Quantum Max Cut on a 4-regular graph with 13 vertices and 26 edges

On 13 qubits, hᵢⱼ = (1 − SWAPᵢⱼ)/2 projects on a singlet. Bound the top eigenvalue λ of Σ hᵢⱼ over the 26 edges 1–2, 1–3, 1–4, 1–11, 2–3, 2–4, 2–12, 3–4, 3–13, 4–5, 5–6, 5–7, 5–8, 6–7, 6–8, 6–10, 7–8, 7–9, 8–9, 9–10, 9–12, 10–11, 10–13, 11–12, 11–13, 12–13.

Bounds are rounded outwards (lower ones down, upper ones up). Percentages come from the printed bounds, and the share of λ that the matching achieves is rounded down.

Any state's score bounds λ from below. A maximum cut, {1,4,7,8,10,12,13} | {2,3,5,6,9,11}, misses 1–4, 2–3, 5–6, 7–8, 10–13, 12–13, and scores 20/2 as a product state. Singlets on the matching 1–11, 2–12, 3–13, 5–8, 6–10, 7–9 leave 1/4 on the other edges, and score 6 + 20/4 = 11.

From above, a star of d edges has Σh ≤ (d+1)/2, so the positive parts of 2⟨h⟩ − 1 form a fractional matching. Its dual, yᵢ + yⱼ ≥ 1 with y = 1/2 on every vertex, gives λ ≤ (26 + 6.5)/2 = 16.25.

Squares of Hermitian operators are nonnegative, and expand by h² = h and {hᵢⱼ, hᵢₖ} = (hᵢⱼ + hᵢₖ − hⱼₖ)/2. Images are under the 4 symmetries generated by (7 8) and (1 3)(11 13).
  (7 − 3(h₁,₂ + h₁,₃ + h₁,₄) − 4h₁,₁₁)² = 49 − 18(h₁,₂ + h₁,₃ + h₁,₄) − 22h₁,₁₁ − 4.5(h₂,₃ + h₂,₄ + h₃,₄) − 6(h₂,₁₁ + h₃,₁₁ + h₄,₁₁), weight 5, 2 images
  (8 − 4(h₁,₂ + h₂,₃ + h₂,₄) − 3h₂,₁₂)² = 64 − 26(h₁,₂ + h₂,₃ + h₂,₄) − 21h₂,₁₂ − 8(h₁,₃ + h₁,₄ + h₃,₄) − 6(h₁,₁₂ + h₃,₁₂ + h₄,₁₂), weight 4
  (9 − 4(h₁,₄ + h₂,₄ + h₃,₄ + h₄,₅))² = 81 − 32(h₁,₄ + h₂,₄ + h₃,₄ + h₄,₅) − 8(h₁,₂ + h₁,₃ + h₁,₅ + h₂,₃ + h₂,₅ + h₃,₅), weight 3
  (2 − (h₄,₅ + h₅,₆ + h₅,₇ + h₅,₈))² = 4 − 1.5(h₄,₅ + h₅,₆ + h₅,₇ + h₅,₈) − 0.5(h₄,₆ + h₄,₇ + h₄,₈ + h₆,₇ + h₆,₈ + h₇,₈), weight 96
  (4 − h₅,₆ − 2(h₆,₇ + h₆,₈ + h₆,₁₀))² = 16 − 4h₅,₆ − 7(h₆,₇ + h₆,₈ + h₆,₁₀) − (h₅,₇ + h₅,₈ + h₅,₁₀) − 2(h₇,₈ + h₇,₁₀ + h₈,₁₀), weight 17
  (2 − (h₅,₇ + h₆,₇ + h₇,₈ + h₇,₉))² = 4 − 1.5(h₅,₇ + h₆,₇ + h₇,₈ + h₇,₉) − 0.5(h₅,₆ + h₅,₈ + h₅,₉ + h₆,₈ + h₆,₉ + h₈,₉), weight 38, 2 images
  (6 − 3(h₇,₉ + h₈,₉) − 2(h₉,₁₀ + h₉,₁₂))² = 36 − 16.5(h₇,₉ + h₈,₉) − 12(h₉,₁₀ + h₉,₁₂) − 4.5h₇,₈ − 3(h₇,₁₀ + h₇,₁₂ + h₈,₁₀ + h₈,₁₂) − 2h₁₀,₁₂, weight 10
  (5 − 2(h₆,₁₀ + h₉,₁₀ + h₁₀,₁₁ + h₁₀,₁₃))² = 25 − 10(h₆,₁₀ + h₉,₁₀ + h₁₀,₁₁ + h₁₀,₁₃) − 2(h₆,₉ + h₆,₁₁ + h₆,₁₃ + h₉,₁₁ + h₉,₁₃ + h₁₁,₁₃), weight 12
  (5 − 3h₁,₁₁ − 2(h₁₀,₁₁ + h₁₁,₁₂ + h₁₁,₁₃))² = 25 − 12h₁,₁₁ − 9(h₁₀,₁₁ + h₁₁,₁₂ + h₁₁,₁₃) − 3(h₁,₁₀ + h₁,₁₂ + h₁,₁₃) − 2(h₁₀,₁₂ + h₁₀,₁₃ + h₁₂,₁₃), weight 11, 2 images
  (8 − 4h₂,₁₂ − 3(h₉,₁₂ + h₁₁,₁₂ + h₁₂,₁₃))² = 64 − 30h₂,₁₂ − 24(h₉,₁₂ + h₁₁,₁₂ + h₁₂,₁₃) − 6(h₂,₉ + h₂,₁₁ + h₂,₁₃) − 4.5(h₉,₁₁ + h₉,₁₃ + h₁₁,₁₃), weight 5
The weighted sum is ≥ 0, with constant 2×5×49 + 4×64 + 3×81 + 96×4 + 17×16 + 2×38×4 + 10×36 + 12×25 + 2×11×25 + 5×64 = 3479. Dropping non-edges, each coefficient of −h should reach 241:
  1–2, 2–3: 5×18 + 5×4.5 + 4×26 + 3×8 = 240.5, short by 0.5 each
  1–3: 2×5×18 + 4×8 + 3×8 = 236, short by 5
  1–4, 3–4: 5×18 + 5×4.5 + 4×8 + 3×32 = 240.5, short by 0.5 each
  1–11, 3–13: 5×22 + 11×12 = 242
  2–4: 2×5×4.5 + 4×26 + 3×32 = 245
  2–12: 4×21 + 5×30 = 234, short by 7
  4–5: 3×32 + 96×1.5 = 240, short by 1
  5–6: 96×1.5 + 17×4 + 2×38×0.5 = 250
  5–7, 5–8: 96×1.5 + 17×1 + 38×1.5 + 38×0.5 = 237, short by 4 each
  6–7, 6–8: 96×0.5 + 17×7 + 38×1.5 + 38×0.5 = 243
  6–10: 17×7 + 12×10 = 239, short by 2
  7–8: 96×0.5 + 17×2 + 2×38×1.5 + 10×4.5 = 241
  7–9, 8–9: 38×1.5 + 38×0.5 + 10×16.5 = 241
  9–10: 10×12 + 12×10 = 240, short by 1
  9–12: 10×12 + 5×24 = 240, short by 1
  10–11, 10–13: 12×10 + 11×9 + 11×2 = 241
  11–12, 12–13: 11×9 + 11×2 + 5×24 = 241
  11–13: 12×2 + 2×11×9 + 5×4.5 = 244.5
Since h ≤ 1, λ ≤ (3479 + 27)/241 < 14.5478.

Diagonalization certifies 13.2010 ≤ λ ≤ 13.2011. Measured from the lower end, the stars are 23% off and these squares 10%. At level k of a hierarchy, a semidefinite program finds the best sum of squares of degree-k polynomials in Paulis or swaps:
  Pauli level 1 (49 moments): λ ≤ 18.1213, 37% off
  swap level 1 (1004 moments, 0.4 s): λ ≤ 13.6645, 3.5% off
  Pauli level 2 (1004 moments, 0.7 s): λ ≤ 13.4584, 1.9% off

Uncertified ⟨h⟩ at swap level 1 (in brackets, the top eigenstate), for one edge of each symmetry class: 0.47 (0.49) on 1–2, 0.37 (0.37) on 1–3, 0.46 (0.30) on 1–4, 0.74 (0.83) on 1–11, 0.41 (0.41) on 2–4, 0.71 (0.73) on 2–12, 0.68 (0.75) on 4–5, 0.14 (0.16) on 5–6, 0.59 (0.55) on 5–7, 0.63 (0.61) on 6–7, 0.65 (0.69) on 6–10, 0.10 (0.00) on 7–8, 0.63 (0.61) on 7–9, 0.58 (0.63) on 9–10, 0.54 (0.53) on 9–12, 0.55 (0.42) on 10–11, 0.53 (0.46) on 11–12, 0.30 (0.37) on 11–13. The relaxation puts 24.370 on the 78 pairs within {1…13}, where a total spin ≥ 1/2 allows (13 − 1)(13 + 3)/8 = 24. That constraint alone gives 13.4939, closing 37% of the gap.

By the printed squares alone, the matching achieves 11/14.5478 ≥ 75.6% of λ.